Weighted cluster bounds for the t–J model on the square lattice with diagonal bonds at n = 3/5

Spin-½ electrons move on an infinite two-dimensional lattice, and the operators c are projected so that no site is doubly occupied. The bond vectors, in the lattice basis, are of two types:
  α (sides): (1,0), (0,1), with t = −1, J = 2
  β (diagonals): (1,1), (1,−1), with t = −0.5, J = 0.5
Each site has eight bonds.

  H = Σ_bonds [−t T_ij + J(S_i·S_j − (1/4) n_i n_j)],

with T_ij = Σ_σ (c†_iσ c_jσ + h.c.), n_i = n_i↑ + n_i↓ and S_i the spin at i. There are n = 3/5 electrons per site, and e is the ground-state energy per site. How well do clusters of 2 to 10 sites bound e from below?

Bounds are rounded outwards (lower ones down, upper ones up), and a tiny safety margin can shift even round values. Unless stated otherwise, gaps and percentages come from the printed numbers.

Single bonds. Sharing each site's terms equally among its bonds writes H − μ Σ n_i, with μ = −4, as a sum of two-site operators h.
  α, 2 per cell: h = T_12 + 2 S_1·S_2 − 0.5 n_1 n_2 + 0.5(n_1 + n_2). With N = 0 to 2 electrons the lowest levels are 0, −0.5 and −1.
  β, 2 per cell: h = 0.5 T_12 + 0.5 S_1·S_2 − 0.125 n_1 n_2 + 0.5(n_1 + n_2). The levels are 0, 0 and 0.5.
A cell has ⟨Σ n_i⟩ = 0.6, so e ≥ 2 × (−1) + 2 × (0) − 4 × 0.6 = −4.4000.

Upper bounds come from trial states. Uncorrelated sites, filled at random, have energy −0.45. A Fermi sea with one fixed spin direction on each site (hardly any net spin) gives e ≤ −1.1489. Separate strips holding 13/16 of the bonds, in matrix-product states of bond dimension 120, give e ≤ −1.4552. A gap is the distance from a lower bound to −1.4552, relative to the energy −0.45 + 1.4552 = 1.0052 gained over the uncorrelated sites.

Anderson's clusters. Averaging a ground state over the lattice's symmetries keeps its energy and gives equivalent terms equal means. So if a cluster operator h has the same total coefficient, for each type of term, as one cell of H − μ Σ n_i, then e − 0.6μ = ⟨h⟩, which is at least the lowest level λ of h over all sectors of particle number and Sᶻ. Each bound has its own best μ, and a cluster's means refer to a mixture of the lowest states of h with the right density. The table gives the lower bound on e when each total is shared equally, and when the shares are optimized. Sites are named by position, so 10 is the site at (1,0).
row | sites | shape | bonds | largest sector | equal weights | optimized | gap | seconds
(a) | 00 01 10 | triangle | 2α 1β | 6 | −2.7001 | −2.4001 | 94% | <0.1
(b) | 00 01 10 11 | complete graph | 4α 2β | 12 | −2.2001 | −2.2001 | 74% | <0.1
(c) | 00 01 02 10 11 | five triangles | 5α 3β | 30 | −2.1554 | −1.9776 | 52% | 0.2
(d) | 00 01 02 10 11 12 | eight triangles | 7α 4β | 90 | −1.9949 | −1.9134 | 46% | 0.1
(e) | 01 02 10 11 12 20 21 | ten triangles | 8α 6β | 210 | −1.9392 | −1.8125 | 36% | 0.5
(f) | 00 01 02 10 11 12 21 | ten triangles | 8α 6β | 210 | −2.0139 | −1.7899 | 33% | 0.7
(g) | 00 01 02 10 11 12 20 21 | 13 triangles | 10α 7β | 560 | −1.8991 | −1.7604 | 30% | 1
(h) | 00 01 02 10 11 12 20 21 22 | 16 triangles | 12α 8β | 1680 | −1.8591 | −1.7412 | 28% | 2
(i) | 01 02 03 10 11 12 13 21 22 23 | 18 triangles | 13α 10β | 4200 | −1.9165 | −1.7031 | 25% | 13
With equal weights (f) and (i) each lose to some smaller cluster. Optimized, (e) with 7 sites beats every equal-weight row.

Number the sites as listed, from 1. Row (a) has bonds α 12 13, β 23. Its optimized weights, at μ = −4, round to
  h = 2(T_12 + T_13)/2 + T_23 + 4(S_1·S_2 + S_1·S_3)/2 + S_2·S_3 − (n_1 n_2 + n_1 n_3)/2 − 0.25 n_2 n_3 + 2 n_1 + 2(n_2 + n_3)/2.
With 0, 1, 2, … electrons the lowest levels are about 0.000, 0.000, 0.000, 1.00. The proved minimum gives e ≥ −0.0001 − 4 × 0.6 = −2.4001.

Row (d) has bonds α 12 14 23 25 36 45 56, β 15 24 26 35. Its optimized weights, at μ = −2.45, round to
  h = 1.17(T_12 + T_23 + T_45 + T_56)/4 + 0.17(T_14 + T_36)/2 + 0.66 T_25 + (T_15 + T_24 + T_26 + T_35)/4 + 1.9(S_1·S_2 + S_2·S_3 + S_4·S_5 + S_5·S_6)/4 + 0.49(S_1·S_4 + S_3·S_6)/2 + 1.61 S_2·S_5 + (S_1·S_5 + S_2·S_4 + S_2·S_6 + S_3·S_5)/4 − 0.8(n_1 n_2 + n_2 n_3 + n_4 n_5 + n_5 n_6)/4 − 0.03(n_1 n_4 + n_3 n_6)/2 − 0.17 n_2 n_5 − 0.25(n_1 n_5 + n_2 n_4 + n_2 n_6 + n_3 n_5)/4 + 0.71(n_1 + n_3 + n_4 + n_6)/4 + 1.74(n_2 + n_5)/2.
The levels are about 0.00, −0.10, −0.445, −0.39, −0.446, −0.405, −0.441. The proved minimum gives e ≥ −0.4461 − 2.45 × 0.6 = −1.9161. A separate certificate, not shown, has less rounded coefficients, and its own minimum over all particle numbers gives −1.9134.

Row (h) has bonds α 12 14 23 25 36 45 47 56 58 69 78 89, β 15 24 26 35 48 57 59 68. In its certificate, at μ = −2.61, h is the sum over rows of the coefficient times the average of the operators.
operators | equal share | mean at equal shares (uncertified) | optimized coefficient, rounded
T_ij on α bonds, total 2:
  T_12, T_14, T_23, T_36, T_47, T_69, T_78, T_89 | 2/3 | −0.47 | 0.61
  T_25, T_45, T_56, T_58 | 1/3 | −0.16 | 1.39
T_ij on β bonds, total 1:
  T_15, T_35, T_57, T_59 | 1/2 | −0.23 | 0.53
  T_24, T_26, T_48, T_68 | 1/2 | −0.06 | 0.47
S_i·S_j on α bonds, total 4:
  S_1·S_2, S_1·S_4, S_2·S_3, S_3·S_6, S_4·S_7, S_6·S_9, S_7·S_8, S_8·S_9 | 2/3 | −0.11 | 0.95
  S_2·S_5, S_4·S_5, S_5·S_6, S_5·S_8 | 1/3 | −0.17 | 3.05
n_i n_j on α bonds, total −1:
  n_1 n_2, n_1 n_4, n_2 n_3, n_3 n_6, n_4 n_7, n_6 n_9, n_7 n_8, n_8 n_9 | 2/3 | 0.25 | −0.37
  n_2 n_5, n_4 n_5, n_5 n_6, n_5 n_8 | 1/3 | 0.53 | −0.63
S_i·S_j on β bonds, total 1:
  S_1·S_5, S_3·S_5, S_5·S_7, S_5·S_9 | 1/2 | 0.002 | 0.96
  S_2·S_4, S_2·S_6, S_4·S_8, S_6·S_8 | 1/2 | −0.06 | 0.04
n_i n_j on β bonds, total −0.25:
  n_1 n_5, n_3 n_5, n_5 n_7, n_5 n_9 | 1/2 | 0.32 | −0.11
  n_2 n_4, n_2 n_6, n_4 n_8, n_6 n_8 | 1/2 | 0.48 | −0.14
n_i, total 2.61:
  n_1, n_3, n_7, n_9 | 4/9 | 0.45 | 0.34
  n_2, n_4, n_6, n_8 | 4/9 | 0.71 | 1.23
  n_5 | 1/9 | 0.78 | 1.04
The levels are about 0.00, 0.01, −0.145, −0.147, −0.175, −0.176, −0.175, −0.149, −0.11, 0.08. The proved minimum gives e ≥ −0.1758 − 2.61 × 0.6 = −1.7418. A separate certificate with less rounded coefficients gives −1.7412. Equal weights let ⟨n_5⟩ exceed ⟨n_1⟩ by 0.33, and the optimum brings both to about 0.60.

Reweighting (h) gains 0.1179, or 29% of its gap at equal weights. By the unrounded bounds of separate runs, reweighting only n_i n_j gives 19% of that gain, only n_i gives 19%, only T_ij gives 10% and only S_i·S_j gives 4%. Reweighting all but n_i n_j gives 99%, all but n_i gives 74%, all but T_ij gives 42% and all but S_i·S_j gives 30%.

The gap 0.2860 of (h) splits among the terms of H by the difference of their uncertified means:
term | coefficient per site | mean in the bound | in the best trial state | part of the gap
T_ij on α bonds | 2 | −0.334 | −0.309 | 0.050
T_ij on β bonds | 1 | −0.151 | −0.017 | 0.134
S_i·S_j on α bonds | 4 | −0.131 | −0.101 | 0.120
n_i n_j on α bonds | −1 | 0.322 | 0.329 | −0.007
S_i·S_j on β bonds | 1 | 0.011 | 0.002 | −0.009
n_i n_j on β bonds | −0.25 | 0.348 | 0.354 | −0.002

Result: −1.7031 ≤ e ≤ −1.4552, a gap of 25%. The lower bound comes from row (i), by a separate certificate that is not shown. The best mean-field energy found, −1.1489, is too high by 0.3063 to 0.5542.